Saturation field of competing exchange on a partly diamond-decorated maple-leaf lattice, J = (−1, 1, 0.8, 1)

Spins 1/2 sit on the infinite maple-leaf lattice with each bond of one kind replaced by a bonded pair of sites, each joined to both its ends. Its 2D cell has twelve sites (A1 to A6, B1 to B6), and A5(1,1) is A5 shifted by (1,1) cells. Each cell's 27 bonds form four symmetry classes:
class 1, J₁ = −1: A1–A5(1,1), A1–A6(0,1), A2–A3, A2–A4, A3–A4, A5–A6(−1,0) (original bonds, making triangles)
class 2, J₂ = 1: A1–B2, A1–B3, A2–B1, A2–B6, A3–B2, A3–B3, A4–B4, A4–B5, A5–B4, A5–B5, A6–B1, A6–B6 (making squares)
class 3, J₃ = 0.8: B1–B6, B2–B3, B4–B5 (making dimers)
class 4, J₄ = 1: A1–A2, A1–A4(1,1), A2–A5(1,0), A3–A5, A3–A6(0,1), A4–A6 (original bonds, making hexagons)
H = Σ J Sᵢ·Sⱼ − h Σ Sᶻᵢ counts each bond once, with ħ = 1. Bound h*, the least h at which the fully polarized state is a ground state.

Bounds are rounded outwards (lower ones down, upper ones up), and a tiny safety margin can shift even round values. Gaps come from the printed bounds.

Let p₁, p₂, p₃, p₄ average the singlet projector Π = 1/4 − S·S by class, and n average ν = 1/2 − Sᶻ. A cell's energy exceeds the polarized state's by 6p₁ − 12p₂ − 2.4 p₃ − 6p₄ + 12hn. Since 0 ≤ Πᵢⱼ ≤ νᵢ + νⱼ, and the antiferromagnetic couplings sum to 4 at A1 and 2.8 at B1, h* ≤ 4.

Give a magnon, or one flipped spin, the amplitudes u = −1, 1, 1, 1, −1, −1, 0, 0, 0, 0, 0, 0 on A1, A2, A3, A4, A5, A6, B1, B2, B3, B4, B5, B6 in every cell. A bond's Π is then (Δu)²/2, and by class Σ(Δu)² is 0, 12 × 1² = 12, 0 and 6 × 2² = 24. So h* ≥ (12 + 24)/(2 × 6) = 3.

A search for compact bound states of two, three or four magnons found none that beats one magnon.

Spread the coefficients of 6p₁ − 12p₂ − 2.4 p₃ − 6p₄ + 12hn over a cluster to make an operator W, perhaps with added terms whose weights cancel over equivalent places. If W ≥ 0, then summing its symmetry copies shows that no state lies below the polarized one, so h* ≤ h. Here is one of 12 clusters tried with tuned weights, the best trade-off of bound and simplicity in its size range:
I, a square with two of its twelve neighbours: A1, A2, A3, A6(0,1), B2, B3
The table has the best h at which a search by Newton's method certified each, to 0.001, with the number of free weights in brackets.
cluster | sites | equal weights | tuned weights | added pair terms | added three-site terms | gap relative to 3.000 | seconds
I | 6 | 3.237 | 3.001 (1) | none free | none free | 0.033% | 0.7

At h = 3.01, number the sites of I from 1 to 6 and share out these weights evenly:
Π, class 1, total 6: 6 over 1–4, 2–3
Π, class 2, total −12: −12 over 1–5, 1–6, 3–5, 3–6
Π, class 3, total −2.4: −2.4 over 5–6
Π, class 4, total −6: −6 over 1–2, 3–4
ν, A sites, total 18.06: 12 over 1, 3; 6.06 over 2, 4
ν, B sites, total 18.06: 18.06 over 5, 6
With 1 to 6 flipped spins, W's lowest levels are 0.015, 0.49, 5.4, 11, 22, 36. Interval Cholesky factorization proves W ≥ 0.014 outside the polarized state, where it vanishes, so h* ≤ 3.01. The table's 3.001 comes from a separate certificate at that h, with the weights tuned to seven decimals.

The best upper bound is the table's entry for I with tuned weights, whose certificate isn't printed. So 3.000 ≤ h* ≤ 3.001. The two sides are only 0.001 apart.